The low levels of Li₂H₅¹⁰⁺ as a piece of the simple cubic lattice

Nuclei 1–7, of charges 1, 3, 1, 1, 1, 3, 1, are fixed at (0,1,1), (1,0,0), (1,0,1), (1,1,1), (1,1,2), (1,2,2) and (2,1,1), in units of 0.8. An electron in ℝ³, at distances r₁, …, r₇ from them, has H = −½Δ − 1/r₁ − 3/r₂ − 1/r₃ − 1/r₄ − 1/r₅ − 3/r₆ − 1/r₇ in atomic units. Which levels lie below −6.48, and in what order?

Bounds are rounded outwards (lower ones down, upper ones up). Gaps come from the printed bounds.

The point group C₂v makes the sites within {1,7}, {2,6} and {3,5} equivalent. Its 4 symmetry sectors are named here by a function that belongs to each, about the centroid, (s) being the invariant one. The second level of (s) is called 2(s). One s orbital on each of the 7 sites spans 4×(s), (x) and 2×(y+z), and the 21 p orbitals span 7×(s), 5×(x), 6×(y+z) and 3×(x(y+z)).

The table gives the distances Rᵢⱼ and, from their unrounded values, the potential of the other charges Zⱼ and ⟨H⟩ (rounded up) in each nucleus's own 1s orbital.
site | to 1 | to 2 | to 3 | to 4 | to 5 | to 6 | to 7 | Σ Zⱼ/Rᵢⱼ | 1s energy
1 | 0 | 1.39 | 1.13 | 0.8 | 1.13 | 1.39 | 1.6 | 7.97 | −6.91
2 | 1.39 | 0 | 0.8 | 1.13 | 1.79 | 2.26 | 1.39 | 5.46 | −9.92
3 | 1.13 | 0.8 | 0 | 0.8 | 1.13 | 1.79 | 1.13 | 9.33 | −7.29
4 | 0.8 | 1.13 | 0.8 | 0 | 0.8 | 1.13 | 0.8 | 10.3 | −7.80

By Birman–Schwinger, the levels below −(3.6)²/2 are as many as the eigenvalues above 3.6 of Σ ZᵢPᵢₙ/n, where Zᵢ is site i's charge and Pᵢₙ projects on its shell n of Sturmians (hydrogen orbitals with exponent 3.6) in the inner product of −½Δ + 6.48. Past shell N, replacing 1/n by 0 can only lower that count, and by 1/(N+1) only raise it. The larger count is finite once 11/(N+1) < 3.6, from N = 3 on. Interval arithmetic gives these numbers of levels in each sector, and of states in all:
N | (s) | (x) | (y+z) | others | states | time
2 | ≥1 | ≥0 | ≥0 | ≥0 | ≥1 | 20 ms
3 | 1–3 | 0–1 | 1–3 | 0–1 | 2–8 | 50 ms
4 | 1–3 | 0–1 | 1–2 | 0 | 2–6 | 60 ms
6 | 3 | 1 | 1 | 0 | 5 | 0.1 s
So exactly 5 states, not counting spin, lie below −6.48.

Moving the exponent from 3.6 until a count changes encloses each level E.
level | N=4 (0.2 s) | N=8 (0.9 s) | N=11 (4.6 s) | functions | last gap/(−E)
1(s) | [−11.7, −9.7] | [−10.80, −10.56] | [−10.734, −10.638] | 1019 | 0.9%
2(s) | [−9.28, −6.33] | [−8.53, −8.09] | [−8.43, −8.25] | 1019 | 2%
3(s) | [−7.05, −6.08] | [−6.879, −6.846] | [−6.8730, −6.8647] | 1019 | 0.1%
1(x) | [−7.27, −6.41] | [−7.160, −7.138] | [−7.1553, −7.1475] | 851 | 0.1%
1(y+z) | [−11.5, −8.1] | [−10.29, −9.84] | [−10.19, −10.00] | 917 | 2%
Of 7 pairs of levels in different sectors, these columns order 3, 7 and 7. N = 11 proves 1(s) < 1(y+z) < 2(s) < 1(x) < 3(s).

The first excitation, to 1(y+z), costs between 0.448 and 0.734.

With all lengths times 2, N = 11 gives 1(s) in [−7.59, −6.83], 1(y+z) in [−7.59, −6.82], 2(s) in [−5.587, −5.524], 1(x) in [−4.502, −4.486] and 3(s) in [−4.473, −4.441]. These enclosures don't show that any pair changes order.